Two-dimensional H, 0.3 bohr off the centre of a cavity of radius 0.6: bounding the electron's mean position along the axis from both sides by a moment bootstrap

An electron moves in the xz plane at distance a from a nucleus A of charge 1, fixed on the z axis at z = −0.15. Its distance from the point B on that axis at z = 0.15 is b, and a hard wall confines it to b ≤ 0.6. E is the ground-state energy. In atomic units
  H = −∇²/2 + V, with V = −1/a.
Take it as known from a trial state that E ≤ 3.21208. The trial state's other means are not bounds, however. The task is to bound the electron's mean position along the axis in the exact state, without a basis set.

The configurations are |a − b| ≤ 0.3 ≤ a + b with b ≤ 0.6. Let c = (a² + b² − 0.09)/(2ab), the cosine of the angle between the directions to A and B. The lowest state is unique and has no nodes, so it is a function of a and b. With Δ = ∇²,
  |∇a|² = 1, |∇b|² = 1, ∇a·∇b = c, Δa = 1/a, Δb = 1/b.
The quantity to bound is the mean of O = 5a²/3 − 5b²/3. In the trial state, which comes from a large variational calculation, this mean is about 0.053 (computed).

Let ψ be the lowest state, ⟨X⟩ the mean of X with weight |ψ|², and g = ∇ ln ψ. For any function f, ⟨f(H − E)⟩ = 0, which after integrating by parts reads
  ⟨f|g|²/2 + f(V − E) − Δf/4⟩ = 0.
For any vector field Y, integrating by parts gives
  ⟨Y·g + div Y/2⟩ = 0,
where div(h∇v) = ∇h·∇v + hΔv. Here Y and ∇f must stay bounded near the charges, have no jumps, and grow at most like a power, so that no boundary term is left. The bootstrap keeps a few of these identities, forgets that they come from a wave function, and allows any probability distribution of the configuration and of g that satisfies them. The bound is the most extreme mean of any allowed distribution. An identity that this distribution already satisfies can't improve it alone. One that it violates may not either, if other distributions tie with it. To prove a bound, add the identities with multipliers, so that f and Y become sums. Completing the square in g gives
  ⟨f(V − E) − Δf/4 + div Y/2 − |Y|²/(2f)⟩ ≤ 0, provided that f ≥ 0.
As f ≥ 0, this stays true with E raised to 3.21208. Call the function in these brackets U. Then if O + U ≥ C everywhere, ⟨O⟩ ≥ C, and if O − U ≤ C everywhere, ⟨O⟩ ≤ C. “Proved” means that this was verified rigorously for all configurations by Bernstein subdivision. Proved bounds are rounded outwards. Limits are for ε → 0⁺, and a vanishing probability can still add to a mean that is large there. The distributions are rounded, so they meet even the kept identities only to within about 3% of their terms.

Each round scans a list of 26 simple identities for single additions, taking each f with its matching Y. It also looks for groups, by adding all the identities up to some degree and, if they gain, dropping the least useful in turn. It sets aside additions that gain too little, are numerically doubtful, or would bring more than 6 new identities or 14 in all. Of the rest it keeps the one with the largest estimate of ln(old gap/new gap)/(n + 1), even if another has a better bound. Here n is the number of identities added, and the gap is to the trial state's mean of O. Any other additions shown are picked afterwards, and only if their bounds are worse and don't nearly tie.

First the lower bound. Start with (1), (2) and (3):
  (1) f = 1: ⟨|g|²⟩/2 − ⟨1/a⟩ − E = 0.
  (2) Y = ∇a: ⟨∇a·g⟩ + ⟨1/a⟩/2 = 0.
  (3) Y = ∇b: ⟨∇b·g⟩ + ⟨1/b⟩/2 = 0.
These alone give nothing beyond the range of O itself (computed).

Round 1. Some of the candidate identities:
  (4) f = b: ⟨b|g|²⟩/2 − ⟨1/b⟩/4 − ⟨b/a⟩ − E⟨b⟩ = 0.
  (5) Y = b∇b: ⟨b∇b·g⟩ + 1 = 0.
  (6) Y = b²∇b: ⟨b²∇b·g⟩ + 3⟨b⟩/2 = 0.
  (7) Y = a²∇b: ⟨a²∇b·g⟩ + ⟨a²/b⟩/2 + ⟨ac⟩ = 0.
  (8) f = b²: ⟨b²|g|²⟩/2 − 1 − ⟨b²/a⟩ − E⟨b²⟩ = 0.
  (9) Y = b²∇a: ⟨b²∇a·g⟩ + ⟨b²/a⟩/2 + ⟨bc⟩ = 0.
  (10) Y = a∇a: ⟨a∇a·g⟩ + 1 = 0.
Adding identities to those kept so far would give (computed):
  (7): ⟨O⟩ ≥ −0.43
  (6), (8) and (9): ⟨O⟩ ≥ −0.41
  (4), (5), (6) and (8): ⟨O⟩ ≥ −0.26
  (10): no gain (meaning under about 1% of what is left to gain)
Keep (4), (5), (6) and (8). Leaving one of them out would give, for example (computed):
  (4), (5) and (6) alone: ⟨O⟩ ≥ −0.31
  (4), (5) and (8) alone: ⟨O⟩ ≥ −0.33
With f = 0.01 + 0.11b − 0.2b² and Y = 0.06∇a + (0.083 − 0.5b + 0.5b²)∇b, ⟨O⟩ ≥ −0.28 is proved.

Round 2. Some of the candidate identities:
  (11) Y = b∇a: ⟨b∇a·g⟩ + ⟨b/a⟩/2 + ⟨c⟩/2 = 0.
  (12) f = b³: ⟨b³|g|²⟩/2 − 9⟨b⟩/4 − ⟨b³/a⟩ − E⟨b³⟩ = 0.
Adding identities to those kept so far would give (computed):
  (10): no gain
  (11): ⟨O⟩ ≥ −0.26
  (12): ⟨O⟩ ≥ −0.19
Keep (12). With f = 0.007 − 0.03b + 0.4b² − 0.6b³ and Y = 0.05∇a + (0.01 − 0.03b − 0.02b²)∇b, ⟨O⟩ ≥ −0.2 is proved.
One more round was tried, but did not end in a better proved bound.

Now the upper bound. Start with (1), (2) and (3).
These alone give nothing beyond the range of O itself (computed).

Round 1. Some of the candidate identities:
  (13) f = a: ⟨a|g|²⟩/2 − ⟨1/a⟩/4 − 1 − E⟨a⟩ = 0.
  (14) Y = a∇b: ⟨a∇b·g⟩ + ⟨a/b⟩/2 + ⟨c⟩/2 = 0.
  (15) f = ab: ⟨ab|g|²⟩/2 − ⟨a/b⟩/4 − ⟨b/a⟩/4 − ⟨b⟩ − ⟨c⟩/2 − E⟨ab⟩ = 0.
Adding identities to those kept so far would give (computed):
  (10), (13) and (14): ⟨O⟩ ≤ 0.69
  (10), (13) and (15): ⟨O⟩ ≤ 0.49
  (11): no gain
Keep (10), (13) and (15). Leaving one of them out would give, for example (computed):
  (10) and (13) alone: no gain
  (13) and (15) alone: ⟨O⟩ ≤ 0.60
With f = 0.01 + 0.29a − 0.5ab and Y = (0.11 − 0.2a)∇a + 0.07∇b, ⟨O⟩ ≤ 0.51 is proved.

Round 2. Some of the candidate identities:
  (16) Y = a³∇b: ⟨a³∇b·g⟩ + ⟨a³/b⟩/2 + 3⟨a²c⟩/2 = 0.
Adding identities to those kept so far would give (computed):
  (5): ⟨O⟩ ≤ 0.43
  (4), (5) and (11): ⟨O⟩ ≤ 0.41
  (16): ⟨O⟩ ≤ 0.40
  (9): ⟨O⟩ ≤ 0.46
Keep (16). With f = 0.011 + 0.15a − 0.25ab and Y = (0.11 − 0.4a)∇a + (0.05 + 0.36a³)∇b, ⟨O⟩ ≤ 0.42 is proved.

Round 3. Some of the candidate identities:
  (17) f = a²: ⟨a²|g|²⟩/2 − 1 − ⟨a⟩ − E⟨a²⟩ = 0.
  (18) f = a²b: ⟨a²b|g|²⟩/2 − ⟨a²/b⟩/4 − ⟨b⟩ − ⟨ab⟩ − ⟨ac⟩ − E⟨a²b⟩ = 0.
Adding identities to those kept so far would give (computed):
  (5): ⟨O⟩ ≤ 0.39
  (4), (5) and (11): ⟨O⟩ ≤ 0.37
  (5), (6), (17) and (18): ⟨O⟩ ≤ 0.26
Keep (5), (6), (17) and (18). Leaving one of them out would give, for example (computed):
  (5), (6) and (17) alone: ⟨O⟩ ≤ 0.39
  (5), (6) and (18) alone: ⟨O⟩ ≤ 0.38
With f = 0.036 − 0.175a + 0.64a² + 0.2ab − a²b and Y = (0.02 − 0.02a)∇a + (0.01 + 0.5b − 0.4b² − 0.04a³)∇b, ⟨O⟩ ≤ 0.27 is proved.

Round 4. Some of the candidate identities:
  (19) Y = ab∇b: ⟨ab∇b·g⟩ + ⟨a⟩ + ⟨bc⟩/2 = 0.
  (20) Y = ab∇a: ⟨ab∇a·g⟩ + ⟨b⟩ + ⟨ac⟩/2 = 0.
Adding identities to those kept so far would give (computed):
  (14): ⟨O⟩ ≤ 0.254
  (20): ⟨O⟩ ≤ 0.246
  (4) and (19): ⟨O⟩ ≤ 0.216
Keep (4) and (19). Leaving one of them out would give, for example (computed):
  (19) alone: no gain
  (4) alone: ⟨O⟩ ≤ 0.237
With f = 0.064 − 0.177a − 0.15b + 0.64a² + 0.5ab − 1.2a²b and Y = (0.025 − 0.044a)∇a + (−0.042 + 0.6b + ab − 1.2b² − 0.38a³)∇b, ⟨O⟩ ≤ 0.222 is proved.

Together, −0.2 ≤ ⟨O⟩ ≤ 0.222.